Exactly solvable pieces for the mixed-spin (2, 3/2) Heisenberg model on the pendant-spin quartz net, J = (1, 1)

Spins 2 (A sites) and 3/2 (B sites) sit on the infinite quartz net with one extra site hanging from every site. Its 3D cell has six sites (A1 to A3, B1 to B3), and A2(−1,−1,0) is A2 shifted by (−1,−1,0) cells. Each cell's nine bonds form two symmetry classes:
class 1, J₁ = 1: A1–A2, A1–A2(−1,−1,0), A1–A3(0,0,1), A1–A3(0,−1,1), A2–A3, A2–A3(1,0,0) (making a connected net)
class 2, J₂ = 1: A1–B1, A2–B2, A3–B3 (to the pendant sites, making dimers)
H = Σ J Sᵢ·Sⱼ counts each bond once, with ħ = 1. Bound the ground-state energy per site, e.

Decimal bounds are rounded outwards (lower ones down, upper ones up). Gaps and percentages come from the printed numbers.

Let cₖ be the mean of ⟨S·S⟩ over class k. The classes have 1 and 1/2 bonds per site, so e = c₁ + (1/2)c₂. An operator inequality on a small piece, averaged over its symmetry copies, constrains c₁ and c₂ in any state. Minimizing e under such constraints gives a lower bound. A piece's sites are numbered as listed, and a sum of spins shares its letter with its quantum number.

Single bonds allow −6 ≤ c₁ ≤ 4 for spins 2 and 2 and −9/2 ≤ c₂ ≤ 3 for spins 3/2 and 2, so e ≥ −33/4, with the optimum c = (−6, −9/2).

Stars.
(a) On the five-arm star {A1, B1, A2, A3(0,0,1), A2(−1,−1,0), A3(0,−1,1)}, K = S₂+…+S₆ and T = S₁+K give S₁·K = (1/2)T(T+1) − (1/2)K(K+1) − 3, with minimum −21 at (K, T) = (19/2, 15/2) (next −19 at (17/2, 13/2), then −17 at (15/2, 11/2)). Its bonds 1–3, 1–4, 1–5, 1–6 (class 1) and 1–2 (class 2) give 4c₁ + c₂ ≥ −21, which the last optimum's −57/2 violates.
By c₂ ≥ −9/2 and (a), e = (1/4)c₂ + (1/4)(4c₁ + c₂) ≥ −9/8 − 21/4 = −51/8, now at c = (−33/8, −9/2).

Trial states give upper bounds.
Put A2, B1 and B3 down and A1, A3 and B2 up, reversing with each step along the third axis. Then 6 of 6 and 3 of 3 bonds are antiparallel, so c = (−4, −3) and e ≤ −11/2 = −5.5.
On each antiparallel bond, with i up and j down, now apply exp(−2iθ SˣᵢSʸⱼ), and write s = sin θ, u = cos θ. These gates commute, and a partner of spin S shortens a site's mean spin by u^(2S). Summing 2S over a site's partners gives m = 19 (A1, A2, A3) and 4 (B1, B2, B3). With g = uᵐ⁻¹, a gated bond's ⟨S·S⟩ is multiplied by gᵢgⱼ + s(gᵢ + gⱼ):
  c₁ = −4u³⁶ − 8su¹⁸
  c₂ = −3u²¹ − 3su³ − 3su¹⁸
At s = 0.06, c ≈ (−4.21325, −3.24180) and e ≤ −5.8341.

Each row keeps the pieces above it, except in the last column. Gaps run from the exact fractions above to the −5.8341 of the gated state, relative to its magnitude.
pieces added | inequalities kept for these pieces (the strongest for each left side) | e ≥ | gap | e ≥ from these and single bonds
single bonds | 4 | −8.2500 | 41% | −8.2500
stars | 5 | −6.3750 | 9.3% | −6.3750
Of the inequalities kept in all rows together, four aren't printed above, as no bound in the table needs them.

So −6.3750 ≤ e ≤ −5.8341. The gated state leaves slack 1.2582 in c₂ ≥ −9/2 and 0.9052 in (a). Multiplied by 1/4 and 1/4, that is 58% and 42% of the gap of 0.5409. With e ≤ −5.8341, the inequalities above force −4.666 ≤ c₁ ≤ −3.584; c₂ ≤ −2.336.

Varying J₂ alone also uses:
  4c₁ ≥ −18, from equal weights on the four-arm star {A1, A2, A3(0,0,1), A2(−1,−1,0), A3(0,−1,1)}
The bound is then a broken line:
J₂ | optimal c | e ≥
0 to 1/2 | (−9/2, −3) | −9/2 − (3/2)J₂
1/2 to 2 | (−33/8, −9/2) | −33/8 − (9/4)J₂